Building the Kantorovich potential of four electrons on 13 sites of a kagome lattice

A finite lattice model has four electrons, at most one per site. Along two unit vectors at 60°, the sites are A (2,0), B (2,1), C (3,1), D (2,2), E (4,2), F (1,3), G (2,3), H (3,3), J (0,4), K (2,4), L (0,5), M (1,5), P (2,5):

  A
   B C
    D   E
   F G H
  J   K
   L M P

The gate-screened pair energy 200(1/r − 1/√(r² + 4)) is rounded to w = 111, 40, 29, 15, 11, 8, 7, 5, 4, 4, 3 at squared distances r² = 1, 3, 4, 7, 9, 12, 13, 16, 19, 21, 25. The mean occupations are ρ = A 0.1, B 0.3, C 0.3, D 0.4, E 0.2, F 0.4, G 0.5, H 0.4, J 0.3, K 0.4, L 0.2, M 0.3, P 0.2. A plan is a mixture of configurations (lists of occupied sites) with these means, and V is the least mean repulsion of any plan. No quantum state with these occupations has less.

The pair energies are
    B   C   D  E   F   G   H   J   K   L   M   P
A 111  40  29  8  15  11   7   8   5   4   4   3
B     111 111 15  40  29  15  15  11   8   7   5
C         111 40  29  40  29  11  15   7   8   7
D             29 111 111  40  29  29  15  15  11
E                 15  40 111   8  29   7  11  15
F                    111  29 111  40  40  29  15
G                        111  40 111  29  40  29
H                             15 111  15  29  40
J                                 29 111  40  15
K                                     40 111 111
L                                        111  29
M                                            111

Given any potential u on the sites, call a configuration's repulsion minus its sum of u its net energy. If c is the lowest of the 715 net energies, averaging gives V ≥ c + Σ u_i ρ_i. Start from the Hartree potential Σ_{j≠i} w_ij ρ_j, rounded: u = A 80, B 142, C 147, D 221, E 121, F 206, G 243, H 188, J 141, K 214, L 137, M 157, P 136. The lowest is CFHM, with c = 153 − 147 − 206 − 188 − 157 = −545, so V ≥ −545 + 716 = 171.

If every lowest configuration has at most k electrons in a set S, but ρ(S) > k, raising u on S by δ gains δ(ρ(S) − k), until a fuller configuration ties. Each step scans many sets for an S with a large gain. It lists the configurations that are lowest, then one that ties with them soonest and its present net energy.
1. S = AGP has ρ = 0.8 but gets none from CFHM. BGJP has 2 there, at 133 − 142 − 243 − 141 − 136 = −529, so δ = 16/2 = 8. Now u = (88, 142, 147, 221, 121, 206, 251, 188, 141, 214, 137, 157, 144), c = −545, V ≥ 177.4.
2. S = GHK has ρ = 1.3 but gets 1 from BGJP, BGLP, CFHM. BGKL has 2 there, at 228 − 142 − 251 − 214 − 137 = −516, so δ = 29. Now u = (88, 142, 147, 221, 121, 206, 280, 217, 141, 243, 137, 157, 144), c = −574, V ≥ 186.1.
3. S = DFG has ρ = 1.3 but gets 1 from BGJP, BGKL, BGLP, CFHM. DGLP has 2 there, at 224 − 221 − 280 − 137 − 144 = −558, so δ = 16. Now u = (88, 142, 147, 237, 121, 222, 296, 217, 141, 243, 137, 157, 144), c = −590, V ≥ 190.9.
4. S = AEFG has ρ = 1.2 but gets 1 from BGJP, BGKL, BGLP, CFHM, DGLP. AFGP has 3 there, at 184 − 88 − 222 − 296 − 144 = −566, so δ = 24/2 = 12. Now u = (100, 142, 147, 237, 133, 234, 308, 217, 141, 243, 137, 157, 144), c = −602, V ≥ 193.3.
5. S = DFGHK has ρ = 2.1 but gets at most 2 from AFGP, BEFK, BGJP, BGKL, BGLP, CFGP, CFHM, DGLP. DEFK has 3 there, at 253 − 237 − 133 − 234 − 243 = −594, so δ = 8. Now u = (100, 142, 147, 245, 133, 242, 316, 225, 141, 251, 137, 157, 144), c = −618, V ≥ 194.1.
6. S = GHJ has ρ = 1.2 but gets at most 1 from AFGP, BEFK, BGKL, CFGP, CFHM, DEFK, DGLP. BGJK has 2 there, at 235 − 142 − 316 − 141 − 251 = −615, so δ = 3. Now u = (100, 142, 147, 245, 133, 242, 319, 228, 144, 251, 137, 157, 144), c = −621, V ≥ 194.7.
7. S = ABDEH has ρ = 1.4 but gets at most 1 from AFGP, BGJK, BGKL, CFGP, CFHM, DGLP. BFHM has 2 there, at 149 − 142 − 242 − 228 − 157 = −620, so δ = 1. Now u = (101, 143, 147, 246, 134, 242, 319, 229, 144, 251, 137, 157, 144), c = −622, V ≥ 195.1.
8. S = ABCDEGH has ρ = 2.2 but gets 2 from AFGP, BFHM, BGJK, BGKL, CFHM, DEJK, DGLP. ADGK has 3 there, at 296 − 101 − 246 − 319 − 251 = −621, so δ = 1. Now u = (102, 144, 148, 247, 135, 242, 320, 230, 144, 251, 137, 157, 144), c = −624, V ≥ 195.3.
9. S = BCDEFG has ρ = 2.1 but gets 2 from ADGK, AFGP, BFHM, BGHL, BGJK, BGKL, CFHM, DEJK, DGLP. CFGP has 3 there, at 231 − 148 − 242 − 320 − 144 = −623, so δ = 1. Now u = (102, 145, 149, 248, 136, 243, 321, 230, 144, 251, 137, 157, 144), c = −626, V ≥ 195.4.

The lowest configurations can now be mixed into ρ, and such a plan attains the bound:
probability | configuration | repulsion | sum of u
0.2 | CFHM | 29 + 29 + 8 + 29 + 29 + 29 = 153 | 779
0.2 | DEJK | 29 + 29 + 29 + 8 + 29 + 29 = 153 | 779
0.1 | ADGK | 29 + 11 + 5 + 111 + 29 + 111 = 296 | 922
0.1 | BFHM | 40 + 15 + 7 + 29 + 29 + 29 = 149 | 775
0.1 | BGHL | 29 + 15 + 8 + 111 + 29 + 15 = 207 | 833
0.1 | BGJK | 29 + 15 + 11 + 40 + 111 + 29 = 235 | 861
0.1 | CFGP | 29 + 40 + 7 + 111 + 15 + 29 = 231 | 857
0.1 | DGLP | 111 + 15 + 11 + 29 + 29 + 29 = 224 | 850
Hence V = 0.2·153 + 0.2·153 + 0.1·296 + 0.1·149 + 0.1·207 + 0.1·235 + 0.1·231 + 0.1·224 = 195.4, which is 162.55 below the mean field, Σ_{i<j} w_ij ρ_i ρ_j = 357.95. Relative to that 162.55, the gap was 15% initially, 5.7% after step 2, 0.80% after step 5, 0.18% after step 7 and 0.062% after step 8.